Spectral gap of a quantum graph with 13 vertices and 21 wires

The wires are AB, AC, AD, AK, BF, BG, BJ, CE, CF, DK, DL, EF, EG, FK, GH, GI, GJ, HJ, HK, IJ, IM of length 1. The Hamiltonian is −d²/dx², with ψ continuous and outgoing slopes that add up to zero at each vertex, so λ₁ = 0. Bound the gap λ₂. How far does it rise when two vertices are merged?

Bounds are rounded outwards (lower ones down, upper ones up). Percentages and ratios come from the printed bounds.

Cutting DL or IM disconnects the graph, so rearrangement compares it only with an interval of the same length 21 (Nicaise): λ₂ ≥ π²/441 ≥ 0.0223.

From above, take ψ linear on each wire, with A = −4, B = 1, C = −3, D = −7, E = 0, F = −2, G = 4, H = 2, I = 8, J = 5, K = −4, L = −9, M = 10.

wire | ℓ | ∫ψ′² | ∫ψ | ∫ψ²
AB | 1 | 25 | −3/2 | 13/3
AC | 1 | 1 | −7/2 | 37/3
AD | 1 | 9 | −11/2 | 31
AK | 1 | 0 | −4 | 16
BF | 1 | 9 | −1/2 | 1
BG | 1 | 9 | 5/2 | 7
BJ | 1 | 16 | 3 | 31/3
CE | 1 | 9 | −3/2 | 3
CF | 1 | 1 | −5/2 | 19/3
DK | 1 | 9 | −11/2 | 31
DL | 1 | 4 | −8 | 193/3
EF | 1 | 4 | −1 | 4/3
EG | 1 | 16 | 2 | 16/3
FK | 1 | 4 | −3 | 28/3
GH | 1 | 4 | 3 | 28/3
GI | 1 | 16 | 6 | 112/3
GJ | 1 | 1 | 9/2 | 61/3
HJ | 1 | 9 | 7/2 | 13
HK | 1 | 36 | −1 | 4
IJ | 1 | 9 | 13/2 | 43
IM | 1 | 4 | 9 | 244/3
all | 21 | 195 | 5/2 | 411

With its mean removed, λ₂ ≤ 195/(411 − (5/2)²/21) = 16380/34499 ≤ 0.4748.

On all such functions, ∫ψ′² − 0.45∫ψ² has the diagonal (3.4, 3.4, 2.55, 2.55, 2.55, 3.4, 4.25, 2.55, 2.55, 3.4, 3.4, 0.85, 0.85) and the off-diagonals −1.075 for ℓ = 1. Of its pivots 3.40, 3.06, 2.17, 2.11, 2.00, 0.879, 0.854, 1.20, −0.330, 208, 4.30, 0.305, 0.073, one is negative, so these functions' gap exceeds 0.45. The rest of a general ψ vanishes at the vertices, adds its energy without a cross term, and costs at least π². By Cauchy–Schwarz, 1/λ₂ ≤ 1/0.45 + 1/π², so λ₂ ≥ 0.4303. Dividing the wires into equal elements, the same two arguments give:

length | nodes | lower | upper | width/upper | time
1 | 13 | 0.448 | 0.471 | 4.9% | 1 ms
1/2 | 34 | 0.4519 | 0.4572 | 1.2% | 2 ms
1/4 | 76 | 0.4526 | 0.4540 | 0.31% | 4 ms
1/8 | 160 | 0.45280 | 0.45313 | 0.073% | 10 ms

On a wire of length ℓ, a solution of energy k² is fixed by its end values, which allows an exact count. The number of levels below k² is Σ⌊kℓ/π⌋ plus the number of negative Gaussian pivots of the vertex matrix with diagonal Σ cot kℓ and off-diagonals −1/sin kℓ.

Here every kℓ is below π, so only the pivots count.

k | pivots, A to M | count
0.67295 | 5.02, 4.51, 3.19, 3.09, 2.93, 1.15, 0.451, −1.95, 14.8, 31.7, 6.01, 0.411, 1.9×10⁻⁶ | 1
0.67296 | 5.02, 4.51, 3.19, 3.09, 2.93, 1.15, 0.450, −1.96, 14.8, 31.7, 6.01, 0.411, −8.4×10⁻⁵ | 2

The count alone gives 0.452861 ≤ λ₂ ≤ 0.452876, and its lower bound is 20 times the first one.

Merging is one constraint, so the new gap lies between λ₂ and λ₃. The same count gives λ₃ ≤ 0.8237, and is repeated for eight of the 78 pairs, starting where the trial ψ differs most.

merged | trial ψ at its vertices | new λ₂ ≥ | new λ₂ ≤ | change of midpoint
L with M | −9, 10 | 0.74276 | 0.74277 | +64%
F with M | −2, 10 | 0.57488 | 0.57489 | +27%
E with L | 0, −9 | 0.50646 | 0.50647 | +12%
F with J | −2, 5 | 0.55961 | 0.55962 | +24%
C with H | −3, 2 | 0.49381 | 0.49382 | +9.0%
F with H | −2, 2 | 0.48805 | 0.48806 | +7.8%
E with F | 0, −2 | 0.46272 | 0.46274 | +2.2%
A with K | −4, −4 | 0.45401 | 0.45402 | +0.25%

Among these, the largest rise is 64%, for L with M.